Local energies for the spin-1/2 XXZ model on a graph of seven sites and nine bonds

The bonds ⟨ij⟩ are 1–2, 1–3, 1–4, 1–5, 2–6, 3–6, 4–6, 5–6, 6–7. H = Σ J [SᵢˣSⱼˣ + SᵢʸSⱼʸ + Δ SᵢᶻSⱼᶻ], in the sector whose total Sᶻ is N below its maximum. Enclose the lowest eigenvalue E₀ for
  (a) N = 3; J = 4; Δ = 1/2
  (b) N = 3; J = 4; Δ = 1
  (c) N = 3; J = 4; Δ = −2

Bounds are rounded outwards (lower ones down, upper ones up). Percentages come from the rounded numbers as printed.

(a) Turn sites 1 and 6 by π about z, which reverses the sign of the transverse terms (Marshall). No off-diagonal element is positive, so by Perron–Frobenius some ground state is nonnegative and has every symmetry. Up to the site permutations (2 3 4 5) and (2 3), the amplitudes (with their weights) are ψ₁ on ↓↓↓↑↑↑↑ (6), ψ₂ on ↓↓↑↑↑↓↑ (4), ψ₃ on ↓↓↑↑↑↑↓ (4), ψ₄ on ↓↑↑↑↑↓↓ (1), ψ₅ on ↑↓↓↓↑↑↑ (4), ψ₆ on ↑↓↓↑↑↓↑ (6), ψ₇ on ↑↓↓↑↑↑↓ (6), ψ₈ on ↑↓↑↑↑↓↓ (4). The weight w counts the configurations that share an amplitude. H is symmetric for the squared norm Σ wψ², and ⟨H⟩ = Σ wψ(Hψ)/Σ wψ². On the amplitudes, H acts as
  (Hψ)₁ = (1/2)ψ₁ − 4ψ₂ − 4ψ₅
  (Hψ)₂ = −6ψ₁ − (5/2)ψ₂ − 2ψ₃ − 6ψ₆
  (Hψ)₃ = −2ψ₂ − (1/2)ψ₃ − 2ψ₄ − 6ψ₇
  (Hψ)₄ = −8ψ₃ − (7/2)ψ₄ − 8ψ₈
  (Hψ)₅ = −6ψ₁ − (3/2)ψ₅ − 6ψ₆
  (Hψ)₆ = −4ψ₂ − 4ψ₅ − (1/2)ψ₆ − 2ψ₇
  (Hψ)₇ = −4ψ₃ − 2ψ₆ − (1/2)ψ₇ − 4ψ₈
  (Hψ)₈ = −2ψ₄ − 6ψ₇ + (1/2)ψ₈
The row sums are −15/2, −33/2, −21/2, −39/2, −27/2, −21/2, −21/2, −15/2, so E₀ ≥ −39/2 (Gershgorin).

For any positive ψ, the lowest level is a weighted average of the entry-by-entry ratios Hψ/ψ, as the overlap of ψ with that nonnegative ground state shows. So the least ratio is a lower bound (Barta), while ⟨H⟩ is an upper bound. ψ = (3, 5, 4, 6, 4, 4, 3, 3) gives Hψ = (−69/2, −125/2, −42, −77, −48, −44, −75/2, −57/2), with ratios of about −11.5, −12.5, −10.5, −12.83, −12, −11, −12.5, −9.5. The least gives E₀ ≥ −77/6 ≥ −12.8334, and ⟨H⟩ = (−621 − 1250 − 672 − 462 − 768 − 1056 − 675 − 342)/(54 + 100 + 64 + 36 + 64 + 96 + 54 + 36) = −2923/252 ≤ −11.5992.

ψ = (9, 15, 10, 17, 12, 11, 8, 7) gives Hψ = (−207/2, −355/2, −117, −391/2, −138, −259/2, −94, −157/2), with ratios of about −11.5, −11.83, −11.7, −11.5, −11.5, −11.77, −11.75, −11.21. The least gives E₀ ≥ −71/6 ≥ −11.8334, and ⟨H⟩ = (−5589 − 10650 − 4680 − 6647/2 − 6624 − 8547 − 4512 − 2198)/(486 + 900 + 400 + 289 + 576 + 726 + 384 + 196) ≤ −11.6561.

Hence −11.8334 ≤ E₀ ≤ −11.6561, a gap of 2.2% of the trial energy's depth below the best unsymmetrized configuration (at −7/2). Numerically (uncertified) E₀ ≈ −11.6596, so the lower bound has 98% of the slack.

(b) Now
  (Hψ)₁ = ψ₁ − 4ψ₂ − 4ψ₅
  (Hψ)₂ = −6ψ₁ − 5ψ₂ − 2ψ₃ − 6ψ₆
  (Hψ)₃ = −2ψ₂ − ψ₃ − 2ψ₄ − 6ψ₇
  (Hψ)₄ = −8ψ₃ − 7ψ₄ − 8ψ₈
  (Hψ)₅ = −6ψ₁ − 3ψ₅ − 6ψ₆
  (Hψ)₆ = −4ψ₂ − 4ψ₅ − ψ₆ − 2ψ₇
  (Hψ)₇ = −4ψ₃ − 2ψ₆ − ψ₇ − 4ψ₈
  (Hψ)₈ = −2ψ₄ − 6ψ₇ + ψ₈
The row sums are −7, −19, −11, −23, −15, −11, −11, −7, so E₀ ≥ −23.

ψ = (2, 4, 3, 6, 3, 3, 2, 2) gives Hψ = (−26, −56, −35, −82, −39, −35, −28, −22), with ratios of about −13, −14, −11.67, −13.67, −13, −11.67, −14, −11. The least gives E₀ ≥ −14, and ⟨H⟩ = (−312 − 896 − 420 − 492 − 468 − 630 − 336 − 176)/(24 + 64 + 36 + 36 + 36 + 54 + 24 + 16) = −373/29 ≤ −12.8620.

ψ = (7, 14, 9, 20, 10, 9, 7, 6) gives Hψ = (−89, −184, −119, −260, −126, −119, −85, −76), with ratios of about −12.71, −13.14, −13.22, −13, −12.6, −13.22, −12.14, −12.67. The least gives E₀ ≥ −119/9 ≥ −13.2223, and ⟨H⟩ = (−3738 − 10304 − 4284 − 5200 − 5040 − 6426 − 3570 − 1824)/(294 + 784 + 324 + 400 + 400 + 486 + 294 + 144) = −6731/521 ≤ −12.9193.

Hence −13.2223 ≤ E₀ ≤ −12.9193, a gap of 5.1% of the trial energy's depth below the best unsymmetrized configuration (at −7). Numerically E₀ ≈ −12.9301, so the lower bound has 96% of the slack.

(c) Now
  (Hψ)₁ = −2ψ₁ − 4ψ₂ − 4ψ₅
  (Hψ)₂ = −6ψ₁ + 10ψ₂ − 2ψ₃ − 6ψ₆
  (Hψ)₃ = −2ψ₂ + 2ψ₃ − 2ψ₄ − 6ψ₇
  (Hψ)₄ = −8ψ₃ + 14ψ₄ − 8ψ₈
  (Hψ)₅ = −6ψ₁ + 6ψ₅ − 6ψ₆
  (Hψ)₆ = −4ψ₂ − 4ψ₅ + 2ψ₆ − 2ψ₇
  (Hψ)₇ = −4ψ₃ − 2ψ₆ + 2ψ₇ − 4ψ₈
  (Hψ)₈ = −2ψ₄ − 6ψ₇ − 2ψ₈
The row sums are −10, −4, −8, −2, −6, −8, −8, −10, so E₀ ≥ −10.

ψ = (5, 4, 5, 4, 4, 4, 5, 6) gives Hψ = (−42, −24, −36, −32, −30, −34, −42, −50), with ratios of about −8.4, −6, −7.2, −8, −7.5, −8.5, −8.4, −8.33. The least gives E₀ ≥ −17/2 = −8.5, and ⟨H⟩ = (−1260 − 384 − 720 − 128 − 480 − 816 − 1260 − 1200)/(150 + 64 + 100 + 16 + 64 + 96 + 150 + 144) = −781/98 ≤ −7.9693.

ψ = (11, 8, 11, 10, 9, 9, 12, 15) gives Hψ = (−90, −62, −86, −68, −66, −74, −98, −122), with ratios of about −8.18, −7.75, −7.82, −6.8, −7.33, −8.22, −8.17, −8.13. The least gives E₀ ≥ −74/9 ≥ −8.2223, and ⟨H⟩ = (−5940 − 1984 − 3784 − 680 − 2376 − 3996 − 7056 − 7320)/(726 + 256 + 484 + 100 + 324 + 486 + 864 + 900) = −8284/1035 ≤ −8.0038.

Hence −8.2223 ≤ E₀ ≤ −8.0038, a gap of 3.6% of the trial energy's depth below the best unsymmetrized configuration (at −2). Numerically E₀ ≈ −8.0100, so the lower bound has 97% of the slack.